Gap of an XYZ ferromagnet at its factorizing field on the Shastry–Sutherland lattice

Spins ½ sit on the Shastry–Sutherland lattice (each site has 4 axial bonds and 1 diagonal bond). H sums a term h over the bonds: P + Q on axial bonds and 2P + 2Q on diagonal bonds, where P projects on 3|↑↑⟩ − 5|↓↓⟩ and Q on the singlet. Bound the least nonzero level Δ in the limit of large tori.

All bounds are rounded outwards (lower ones down, upper ones up). The percentage width comes from the printed bounds.

In Pauli matrices, h = 1/2 − (8/17)XX′ − (1/34)YY′ − (2/17)(Z + Z′) on axial bonds and h = 1 − (16/17)XX′ − (1/17)YY′ − (4/17)(Z + Z′) on diagonal bonds. The two uniform products of |↑⟩ ± (√15/5)|↓⟩ have zero energy, and overlap by 1/4 per site. This H also governs the second moments of a random circuit of Haar gates on sites of dimension 4.

Upper bounds. Call one ground state's spin 0 and the orthogonal spin 1. Then h on axial bonds gives 01 the energy 16/17 and 11 the energy 2/17, with amplitude −1/17 for 01 ↔ 10 and −√15/17 for 01 ↔ 11; h on diagonal bonds gives 01 the energy 32/17 and 11 the energy 4/17, with amplitude −2/17 for 01 ↔ 10 and −2√15/17 for 01 ↔ 11. Waves of a few flips become orthogonal to both ground states on large tori. One flip spread evenly over all sites costs 4 × 15/17 + 1 × 30/17 = 90/17. The normalized uniform waves of one flip, two on axial bonds and two on diagonal bonds have the matrix [[90/17,−2√30/17,−2√30/17], [−2√30/17,160/17,−2/17], [−2√30/17,−2/17,132/17]], whose lowest level gives Δ ≤ 5.04. Bloch waves of all configurations within 1, 2, 3 moves of one flip (14, 68, 348 per cell, 0.2 s) give 5.04, 5.02, 5.01, and 90.1% of the best one's weight is on single flips. Allowing up to 4 moves gains nothing in the first 3 digits.

Lower bounds come from H² ≥ γH. In H², products of disjoint bonds are ≥ 0, and adjacent ones obey {h,h′} ≥ −c(h + h′), with c set by the worse parity sector of three spins:
axial then axial, on ↑↑↑, ↓↓↑, ↓↑↓, ↑↓↓: h + h′ = [[18,−15,0,−15], [−15,42,−17,0], [0,−17,34,−17], [−15,0,−17,42]]/34, {h,h′} = [[81,−195,255,−195], [−195,425,−357,257], [255,−357,289,−357], [−195,257,−357,425]]/578, c = 4/17
axial then diagonal, on ↑↑↑, ↓↓↑, ↓↑↓, ↑↓↓: h + h′ = [[27,−15,0,−30], [−15,59,−34,0], [0,−34,51,−17], [−30,0,−17,67]]/34, {h,h′} = [[81,−195,255,−195], [−195,425,−357,257], [255,−357,289,−357], [−195,257,−357,425]]/289, c = 4√2/17 ≤ 0.333
Also h² = h on axial bonds and h² = 2h on diagonal bonds. So the weakest bonds, the axial ones, are left with γ = 1 − 6 × 4/17 − 2 × 0.333 ≈ −1.1, which proves nothing.

Knabe's argument squares the star of bonds at each site, which counts each adjacent pair once and each h² twice. The star of 5 has gap ≥ 0.911. Then the weakest bonds, the diagonal ones, are left with γ = 0.911 + 0.911 − 2 ≈ −0.18, which proves nothing.
The triangles of bonds have gap (81 − 5√17)/34 ≥ 1.776. Square each instead, correct the count of h², and pay c for the adjacent pairs left over. Then the weakest bonds, the diagonal ones, are left with γ = 2 × 1.776 − 2 − 4 × 0.333, and Δ ≥ 0.22.

A semidefinite program instead splits H² − γH, sharing out its nearby products and each P and Q among clusters so that every cluster's operator is ≥ 0:
clusters added | shapes so far | unknown weights | Δ ≥ | seconds
three connected sites | 4 | 12 | 0.416 | 0.04
a site with its neighbours and all their mutual bonds | 5 | 38 | 1.60 | 0.1
loops of 3 and 4 sites | 6 | 42 | 2.20 | 0.1
all connected sets of 4 | 20 | 171 | 2.20 | 0.2
all connected sets of 5 | 72 | 1005 | 3.62 | 3
Without the products of disjoint bonds, the last row would give 1.54.

So 3.62 ≤ Δ ≤ 5.01, a width of 28% of the upper bound.